A wire network of seven cells at flux 1/10 per square

1 2 ·
3 4 5
3 6 7

Equal digits mark the unit squares of one cell, and thin wires follow the cells' outlines. With f = 1/10 flux quanta per square, bound the lowest eigenvalue λ of (−i d/ds − a)², where a is the vector potential along a wire and junctions are Kirchhoff. In a superconductor, λ sets the Little–Parks shift of Tc.

Bounds are rounded outwards (lower ones down, upper ones up). Percentages come from the printed bounds.

From the picture's lower left corner, the junctions are at A(1, 3), B(0, 2), C(1, 2), D(2, 2), E(1, 1), F(2, 1), G(3, 1), H(1, 0), I(2, 0). A ring of length P whose flux is δ from an integer costs at least (2πδ/P)². Share out each wire's kinetic energy among rings:

cells enclosed | wires | P | flux | level | share | share×level ≥
3, 4, 6 | BC BH CD DF FI HI | 8 | 2/5 | π²/100 | 1/2 | 0.0493
1, 3, 4, 5 | AB AC BH CD DG EF EH FG | 12 | 1/2 | π²/144 | 1/2 | 0.0342
2, 4, 6, 7 | AC AD CE DF EH FG GI HI | 10 | 2/5 | 4π²/625 | 1/2 | 0.0315
1, 2, 4, 5, 7 | AB AD BC CE DG EF FI GI | 12 | 1/2 | π²/144 | 1/2 | 0.0342

No wire's shares may exceed 1 in all, and each wire collects share×level from every ring through it. The phase θ is for later.

wire | cells beside it | ℓ | θ = 2πf∫x dy | share used | cost per probability
AB | 1 | 2 | 0 | 1 | 0.0342 + 0.0342 = 0.0684
AC | 1, 2 | 1 | −π/5 | 1 | 0.0342 + 0.0315 = 0.0657
AD | 2 | 2 | −2π/5 | 1 | 0.0315 + 0.0342 = 0.0657
BC | 1, 3 | 1 | 0 | 1 | 0.0493 + 0.0342 = 0.0835
BH | 3 | 3 | 0 | 1 | 0.0493 + 0.0342 = 0.0835
CD | 2, 4 | 1 | 0 | 1 | 0.0493 + 0.0342 = 0.0835
CE | 3, 4 | 1 | −π/5 | 1 | 0.0315 + 0.0342 = 0.0657
DF | 4, 5 | 1 | −2π/5 | 1 | 0.0493 + 0.0315 = 0.0808
DG | 5 | 2 | −3π/5 | 1 | 0.0342 + 0.0342 = 0.0684
EF | 4, 6 | 1 | 0 | 1 | 0.0342 + 0.0342 = 0.0684
EH | 3, 6 | 1 | −π/5 | 1 | 0.0342 + 0.0315 = 0.0657
FG | 5, 7 | 1 | 0 | 1 | 0.0342 + 0.0315 = 0.0657
FI | 6, 7 | 1 | −2π/5 | 1 | 0.0493 + 0.0342 = 0.0835
GI | 7 | 2 | −3π/5 | 1 | 0.0315 + 0.0342 = 0.0657
HI | 6 | 1 | 0 | 1 | 0.0493 + 0.0315 = 0.0808

The cheapest wire bounds the whole, so λ ≥ 0.0657, set by AC, AD, CE, EH, FG and GI. From above, London's trial state has constant modulus. If its phase winds (0, 0, 0, 0, 0, 0, 0) times around the cells, its loop currents 2πj obey Kirchhoff's equations, with lengths as resistances and winding − flux as the source:

4j₁ − j₂ − j₃ = −1/10
−j₁ + 4j₂ − j₄ = −1/10
−j₁ + 6j₃ − j₄ − j₆ = −1/5
−j₂ − j₃ + 4j₄ − j₅ − j₆ = −1/10
−j₄ + 4j₅ − j₇ = −1/10
−j₃ − j₄ + 4j₆ − j₇ = −1/10
−j₅ − j₆ + 4j₇ = −1/10

Thus j ≈ (−0.05919, −0.06379, −0.07297, −0.09597, −0.06444, −0.08268, −0.06178), and Σj×(right side) ≈ 0.05738. Times 4π², over the total length 21, this gives λ ≤ 0.1079. The windings (0, 0, 1, 0, 0, 0, 0) give the next-lowest value, 0.2182.

Solving on each wire gives an exact count. The levels below k² number Σ⌊kℓ/π⌋ plus the negative pivots of the Hermitian matrix with diagonal Σ cot kℓ and off-diagonals −Σexp(iθ)/sin kℓ.

Here every kℓ is below π, so only the pivots count.

k | pivots, A to I | count
0.3196 | 5.71, 4.58, 6.86, 5.58, 6.90, 7.94, 2.98, 3.68, 0.0026 | 0
0.3197 | 5.71, 4.58, 6.86, 5.58, 6.89, 7.94, 2.98, 3.67, −0.0019 | 1

The count gives 0.102144 ≤ λ ≤ 0.102209. The rings reach 64% of that upper bound, and London's exceeds it by 5.6%.

The three methods at this and other fields:

flux f | rings' bound, best shares | λ | London's bound | windings
1/20 | 0.0173 | 0.0266 to 0.0267 | 0.0270 | (0, 0, 0, 0, 0, 0, 0)
1/10 | 0.0695 | 0.102144 to 0.102209 | 0.108 | (0, 0, 0, 0, 0, 0, 0)
1/5 | 0.108 | 0.229 to 0.230 | 0.268 | (0, 0, 1, 0, 0, 0, 0)
3/10 | 0.134 | 0.293 to 0.294 | 0.444 | (0, 0, 1, 1, 0, 0, 0)
2/5 | 0.0841 | 0.301 to 0.302 | 0.507 | (0, 0, 1, 1, 0, 0, 1)
1/2 | 0.154 | 0.282 to 0.283 | 0.480 | (0, 1, 1, 0, 1, 1, 0)